Quantum Max Cut on a triangle-free graph with 9 vertices and 14 edges

On 9 qubits, hᵢⱼ = (1 − SWAPᵢⱼ)/2 projects on a singlet. Bound the top eigenvalue λ of Σ hᵢⱼ over the 14 edges 1–2, 1–5, 1–9, 2–3, 2–7, 3–4, 3–9, 4–5, 4–8, 5–6, 6–7, 6–9, 7–8, 8–9.

Bounds are rounded outwards (lower ones down, upper ones up). Percentages come from the printed bounds, and the share of λ that the matching achieves is rounded down.

Any state's score bounds λ from below. A maximum cut, {1,3,6,8} | {2,4,5,7,9}, misses 2–7, 4–5, and scores 12/2 as a product state. Singlets on the matching 2–7, 3–9, 4–8, 5–6 leave 1/4 on the other edges, and score 4 + 10/4 = 6.5.

From above, a star of d edges has Σh ≤ (d+1)/2, so the positive parts of 2⟨h⟩ − 1 form a fractional matching. Its dual, yᵢ + yⱼ ≥ 1 with y = 1/2 on every vertex, gives λ ≤ (14 + 4.5)/2 = 9.25.

Squares of Hermitian operators are nonnegative, and expand by h² = h and {hᵢⱼ, hᵢₖ} = (hᵢⱼ + hᵢₖ − hⱼₖ)/2. Images are under the 8 symmetries generated by (2 5)(3 6)(4 7) and (1 3)(4 5)(6 8).
  (2 − (h₁₂ + h₁₅ + h₁₉))² = 4 − 2(h₁₂ + h₁₅ + h₁₉) − 0.5(h₂₅ + h₂₉ + h₅₉), weight 5, 4 images
  (2 − (h₁₂ + h₂₃ + h₂₇))² = 4 − 2(h₁₂ + h₂₃ + h₂₇) − 0.5(h₁₃ + h₁₇ + h₃₇), weight 5, 4 images
  (5 − 2(h₁₉ + h₃₉ + h₆₉ + h₈₉))² = 25 − 10(h₁₉ + h₃₉ + h₆₉ + h₈₉) − 2(h₁₃ + h₁₆ + h₁₈ + h₃₆ + h₃₈ + h₆₈), weight 1
The weighted sum is ≥ 0, with constant 4×5×4 + 4×5×4 + 25 = 185. Dropping non-edges, each coefficient of −h should reach 20:
  8 edges like 1–2: 2×5×2 = 20
  1–9, 3–9, 6–9, 8–9: 5×2 + 10 = 20
  2–7, 4–5: 2×5×2 = 20
So λ ≤ 185/20 = 9.25.

Diagonalization certifies 7.99222 ≤ λ ≤ 7.99223. Measured from the lower end, the stars are 16% off and these squares 16%. At level k of a hierarchy, a semidefinite program finds the best sum of squares of degree-k polynomials in Paulis or swaps:
  Pauli level 1 (8 moments): λ ≤ 11.3487, 42% off
  swap level 1 (67 moments): λ ≤ 8.3915, 5.0% off
  Pauli level 2 (67 moments): λ ≤ 8.2029, 2.6% off
  swap level 1 plus products of two edges (204 moments, 0.2 s): λ ≤ 7.99223, <0.001% off

Uncertified ⟨h⟩ at swap level 1 (in brackets, the top eigenstate), for one edge of each symmetry class: 0.65 (0.67) on 1–2, 0.57 (0.58) on 1–9, 0.47 (0.18) on 2–7. The relaxation puts 12.270 on the 36 pairs within {1…9}, where a total spin ≥ 1/2 allows (9 − 1)(9 + 3)/8 = 12. That constraint alone gives 8.2683, closing 31% of the gap.

Total spin 9/2 scores 0. For each lower total spin S, the top eigenvalue, and its bound from swap level 1 with ⟨hS²⟩ = S(S+1)⟨h⟩ imposed:
  S = 7/2, irrep [8,1], dimension 9 − 1 = 8: 3; bound 3.001
  S = 5/2, irrep [7,2], dimension 36 − 9 = 27: x/2 ≈ 5.165, where x⁴ − 26x³ + 239x² − 916x + 1232 = 0; bound 5.478
  S = 3/2, irrep [6,3], dimension 84 − 36 = 48: 6.960; bound 7.272
  S = 1/2, irrep [5,4], dimension 126 − 84 = 42: 7.992; bound 8.268
Only S = 1/2 has a bound reaching λ.

By the printed squares alone, the matching achieves 6.5/9.25 ≥ 70.2% of λ. With an integral matching the star formula would read (14 + 4)/2 = 9, which the squares miss but diagonalization confirms.